Inner projections for two particles in a two-dimensional trap, with dipolar repulsion

Two particles in ℝ² have H = ½(p₁² + p₂² + r₁² + r₂²) + V in oscillator units, with V = 10/r³ at distance r. E is the lowest level with relative angular momentum 3 (as for polarized fermions) and an unexcited centre of mass.

Bounds are rounded outwards (lower ones down, upper ones up). Gaps come from the printed numbers.

Write the state as f(r) times the free r³ exp(−r²/4). On f, H = 5 + K + V, and means ⟨…⟩ have the weight r⁷ exp(−r²/2). Here Krᵏ = k rᵏ − k(k + 6) rᵏ⁻², so Kr = −7/r + r and Kr² = −16 + 2r². Its levels are 0, 2, 4, … ⟨Krᵏ⟩ = 0 and ⟨r⟩ = μ = (35/16)√(π/2) ≈ 2.741625 give ⟨r⁻¹⟩ = (1/7)μ, ⟨r²⟩ = 8, ⟨r³⟩ = 9μ, ⟨r⁴⟩ = 80, ⟨r⁵⟩ = 99μ, ⟨r⁶⟩ = 960 and ⟨r⁷⟩ = 1287μ.

Schwarz's inequality gives V ≥ |g⟩⟨g|/⟨g²/V⟩ for any g. Choosing g = (K − ε)f makes this weaker repulsion solvable: it lifts as many of K's levels above ε as the quadratic form G = ⟨fg⟩ + ⟨g²/V⟩ has negative directions. Try f = 1, with Kf = 0 and 1/V = r³/10:
⟨r³f²⟩ = ⟨r³⟩ = 9μ.
So G ≈ 2.4675ε² − ε, negative from 0 to 0.405. Hence E − 5 ≥ 0.405.

At ε = 0.61, one level must be lifted:
f = 1 − 5.6r + 0.31r²
g = 39.2/r − 5.57 − 2.184r + 0.4309r²
⟨fg⟩ ≈ ⟨39.2/r − 225.09 + 41.16r + 10.9346r² − 3.09008r³ + 0.133579r⁴⟩ ≈ −74.975
⟨g²/V⟩ ≈ ⟨153.664r − 43.6688r² − 14.0201r³ + 5.81123r⁴ − 0.003037r⁵ − 0.188217r⁶ + 0.0185675r⁷⟩ ≈ 74.899.
G ≈ −0.076 < 0, so E − 5 ≥ 0.61. Bazley's projection on 1, 2, 4, 8 and 16 of K's eigenfunctions gives 0.405, 0.543, 0.599, 0.6104 and 0.611566.

Building f from the first n of 1, r, r², …, with Rayleigh–Ritz in the same, encloses E − 5. Gaps are relative to V's shift of this level, about 0.612.
n | lower | upper | gap | time
2 | 0.598 | 0.615 | 2.8% | 9 ms
3 | 0.6105 | 0.6118 | 0.21% | 10 ms
4 | 0.611535 | 0.611625 | 0.015% | 10 ms
6 | 0.611604 | 0.611622 | 0.0029% | 20 ms
8 | 0.6116106 | 0.6116161 | 0.00090% | 30 ms
12 | 0.61161469 | 0.61161481 | 2.0×10⁻⁵% | 60 ms
16 | 0.6116148005 | 0.6116148030 | 4.1×10⁻⁷% | 0.10 s
So 5.6116148005 ≤ E ≤ 5.6116148030.